The one-dimensional soft-Coulomb model of H₂

Two electrons on a continuous line repel by w(r) = 1/√(r² + 1), in atomic units. Fixed nuclei of charges 1 and 1 at x = −2.5 and 2.5 attract each with v(x) = −1/√((x + 2.5)² + 1) − 1/√((x − 2.5)² + 1). E is the lowest singlet, and E′ the second singlet. Nuclear repulsion is not included.

Bounds, including those on v and orbital energies, are rounded outwards (lower ones down, upper ones up). Gaps come from the printed numbers.

Cutting the line at ±16 with Neumann conditions can only lower E, and v ≥ −0.128 outside. With one or two electrons out there, their repulsion dropped and the rest bounded as below, the energy is at least −0.911 − 0.128 = −1.039 or −2 × 0.128 = −0.256. So a lower bound for |x| < 16 holds on the whole line, up to −1.039.

At the nuclei, v(2.5) = −1/√26 − 1 = −1.196. Inside the cuts, orbitals 1 to 4 have energies of at least −0.911, −0.844, −0.508, −0.351. Dropping w gives E ≥ −2 × 0.911 = −1.822.

A preliminary trial state gives E ≤ −1.53. Bazley's inequality w ≥ P[P(w + c)⁻¹P]⁻¹P − c holds for any projection P and shift c > 0. If P keeps the orbital products with energy under the cutoff −1.53 + c, all others stay at or above −1.53, and a finite matrix gives the bound. For the orbitals (1,1) alone, ⟨w⟩ ≈ 0.477 would become 1/1.919 − 0.15 ≈ 0.371 at c = 0.15. The cutoff −1.38 keeps (1,1), (1,2), (1,3) and (2,2), where 1/(w + 0.15) ≈ [[1.919, 0, −0.305, −0.684], [0, 1.333, 0, 0], [−0.305, 0, 1.973, 0.453], [−0.684, 0, 0.453, 2.070]]. From unrounded entries and orbital energies, H becomes [[−1.3764, 0, 0.0493, 0.1860], [0, −1.1548, 0, 0], [0.0493, 0, −1.0311, −0.1014], [0.1860, 0, −0.1014, −1.2713]], which gives −1.538. The final trial state's main configurations in the first eight orbitals have these uncertified weights.
orbitals | energy | in that matrix's lowest state | in the final trial state
(1,1) | −2 × 0.911 = −1.822 | 0.5878 | 0.5866
(2,2) | −2 × 0.844 = −1.688 | 0.3734 | 0.3741
(1,3) | −0.911 − 0.508 = −1.419 | 0.0388 | 0.0382
(2,4) | −0.844 − 0.351 = −1.195 | left out | 0.0007
all others | – | under 0.0005 | 0.0004

Rayleigh–Ritz with walls at ±16 gives upper bounds, and gaps are relative to w's effect, 0.285.
c | cutoff | Neumann states | lower | upper | gap | time
0.15 | −1.38 | 4 | −1.5374 | −1.5358 | 0.56% | 30 ms
0.5 | −1.03 | 11 | −1.53691 | −1.53658 | 0.12% | 30 ms
1 | −0.53 | 34 | −1.536870 | −1.536841 | 0.010% | 30 ms
2 | 0.47 | 121 | −1.5368631 | −1.5368580 | 0.0018% | 40 ms
So −1.5368631 ≤ E ≤ −1.5368580. Removing one electron leaves H₂⁺ in [−0.91091, −0.91090], costing 0.6259480 to 0.6259631.

The same method encloses the other state.
state | bound without w (inside the cuts) | main orbitals and weight | lower | upper | minus E
second singlet | −1.755 | (1,2), 57% | −1.197810 | −1.197792 | [0.3390480, 0.3390711]

Moving the two nuclei gives:
distance | nuclear repulsion | that plus E | E′ − E
4 | w(4) = 0.2425 | [−1.35052, −1.35051] | [0.31495, 0.31498]
4.5 | w(4.5) = 0.2169 | [−1.34381, −1.34380] | [0.32579, 0.32582]
5 | w(5) = 0.19611614 | [−1.3407470, −1.3407418] | [0.3390480, 0.3390711]
5.5 | w(5.5) = 0.1789 | [−1.33953, −1.33952] | [0.35210, 0.35212]
6.5 | w(6.5) = 0.1521 | [−1.33909, −1.33908] | [0.37267, 0.37270]
The total rises at each step outwards.